Lowest level of a polyomino of 15 squares with attractive walls

A · · · · ·
B C D · · ·
E F G H I J
K L M N · ·
O · · · · ·

In the union of these 15 unit squares, a particle has the energy ∫|∇ψ|² + ∮αψ², so that ∂ψ/∂n + αψ = 0 on the boundary. Here α = −1.5 on every wall. Bound the lowest eigenvalue λ, in the continuum. How does λ respond to a change of one wall?

Bounds are rounded outwards (lower ones down, upper ones up). Gaps come from the printed bounds.

A constant ψ gives λ ≤ (−1.5×22)/15 = −11/5. Along a straight run of squares, the energy per unit probability is at least the lowest level of an interval with the same length and end coefficients.

direction | runs | length | α at the ends | level ≥
along x | A, O | 1 | −1.5, −1.5 | −3.9219
along x | BCD | 3 | −1.5, −1.5 | −2.3431
along x | EFGHIJ | 6 | −1.5, −1.5 | −2.2512
along x | KLMN | 4 | −1.5, −1.5 | −2.2718
along y | ABEKO | 5 | −1.5, −1.5 | −2.2550
along y | CFL, DGM | 3 | −1.5, −1.5 | −2.3431
along y | HN | 2 | −1.5, −1.5 | −2.6303
along y | I, J | 1 | −1.5, −1.5 | −3.9219

No square's two runs are cheaper than A's, so slicing gives λ ≥ −6.1769.

From above, try a piecewise bilinear ψ with these corner values:

 0  0  ·  ·  ·  ·  ·
 0  0  0  0  ·  ·  ·
 0  0  0  0  1  4 19
 0  0  0  0  0  4 19
 0  0  0  0  0  ·  ·
 0  0  ·  ·  ·  ·  ·

Summed over A to O, ∫|∇ψ|² = (0 + 0 + 0 + 0 + 0 + 0 + 0 + 4 + 76 + 1350 + 0 + 0 + 0 + 0 + 0)/6 = 715/3 and ∫ψ² = (0 + 0 + 0 + 0 + 0 + 0 + 0 + 4 + 220 + 5436 + 0 + 0 + 0 + 0 + 0)/36 = 1415/9. The integral of ψ² is 2027/3 where α = −1.5. So λ ≤ −13953/2830 ≤ −4.930.

Hersch's method gives each shared edge its own number p, and adds p∫ψ² over that edge to the energy on one side and −p∫ψ² on the other, which changes nothing in total. Each square then separates into intervals with these Robin coefficients at their ends (α at walls), and λ is at least the lowest square's level. The table gives each interval's two coefficients and its ground state, with rounded constants and coordinates measured within the square, and adds up the exact levels, each rounded down.

square | x ends: ground state | y ends: ground state | level ≥
A | (−1.5, −1.5): cosh(1.98x − 0.99) | (1.52, −1.5): sinh(1.50y + 2.5) | −3.9219 − 2.2469 = −6.1688
B | (−1.5, −1.38): cosh(1.93(1−x) − 0.90) | (0.89, −1.52): cosh(1.56y + 0.65) | −3.7328 − 2.4251 = −6.1579
C | (1.38, −1.88): cosh(1.89x + 0.93) | (0.13, −1.5): cosh(1.61y + 0.081) | −3.5851 − 2.5803 = −6.1654
D | (1.88, −1.5): sinh(1.48x + 1.1) | (−1.53, −1.5): cosh(1.99(1−y) − 0.98) | −2.1957 − 3.9731 = −6.1688
E | (−1.5, −1.51): cosh(1.98x − 0.99) | (−0.99, −0.89): cosh(1.49(1−y) − 0.69) | −3.9387 − 2.2197 = −6.1584
F | (1.51, −2.39): cosh(2.40x + 0.74) | (−0.25, −0.13): cosh(0.630(1−y) − 0.21) | −5.7552 − 0.3965 = −6.1517
G | (2.39, −2.9): cosh(2.90x + 1.2) | (1.36, 1.53): cos(1.52y − 0.73) | −8.4199 + 2.3077 = −6.1122
H | (2.9, −1.99): sinh(1.98x + 0.83) | (1.5, −1.5): exp(1.5y) | −3.9028 − 2.2500 = −6.1528
I | (1.99, −1.52): sinh(1.50x + 0.98) | (−1.5, −1.5): cosh(1.98y − 0.99) | −2.2464 − 3.9219 = −6.1683
J | (1.52, −1.5): sinh(1.50x + 2.5) | (−1.5, −1.5): cosh(1.98y − 0.99) | −2.2469 − 3.9219 = −6.1688
K | (−1.5, −1.4): cosh(1.94(1−x) − 0.91) | (−1.52, 0.99): cosh(1.55(1−y) + 0.76) | −3.7627 − 2.4041 = −6.1668
L | (1.4, −1.89): cosh(1.90x + 0.94) | (−1.5, 0.25): cosh(1.59(1−y) + 0.16) | −3.6209 − 2.5382 = −6.1591
M | (1.89, −1.58): sinh(1.57x + 1.2) | (−1.5, −1.36): cosh(1.92(1−y) − 0.88) | −2.4562 − 3.7036 = −6.1598
N | (1.58, −1.5): sinh(1.50x + 1.8) | (−1.5, −1.5): cosh(1.98y − 0.99) | −2.2377 − 3.9219 = −6.1596
O | (−1.5, −1.5): cosh(1.98x − 0.99) | (−1.5, 1.52): sinh(1.50(1−y) + 2.5) | −3.9219 − 2.2469 = −6.1688

Hence λ ≥ −6.1688, set by A, D, J and O. Subdividing tightens this. Each row below uses the optimal p on its grid for the lower bound, and Rayleigh–Ritz with piecewise biquadratic functions for the upper one. Graded parts grow as 1:3:5:… from both ends.

parts per side | numbers p | functions | lower | upper | gap/(−upper) | time
1 | 19 | 83 | −6.1687 | −6.1517 | 0.28% | 9 ms
2 equal | 98 | 285 | −6.1677 | −6.1649 | 0.045% | 20 ms
4 graded | 436 | 1049 | −6.16727 | −6.16673 | 0.0088% | 50 ms
8 graded | 1832 | 4017 | −6.167144 | −6.167069 | 0.0012% | 0.2 s
16 graded | 7504 | 15713 | −6.167110 | −6.167095 | 0.00024% | 0.9 s

With a single wall changed, the same two methods give these enclosures of λ, for seven of the twelve walls.

wall | α | lower | upper
bottom of O | −1.5 → 0 | −6.168 | −6.167
bottom of LMN | −1.5 → 0 | −6.167 | −6.166
right of N | −1.5 → 0 | −6.167 | −6.166
bottom of IJ | −1.5 → 0 | −6.070 | −6.068
right of O | −1.5 → 0 | −6.168 | −6.167
left of ABEKO | −1.5 → 0 | −6.168 | −6.167
top of CD | −1.5 → 0 | −6.168 | −6.167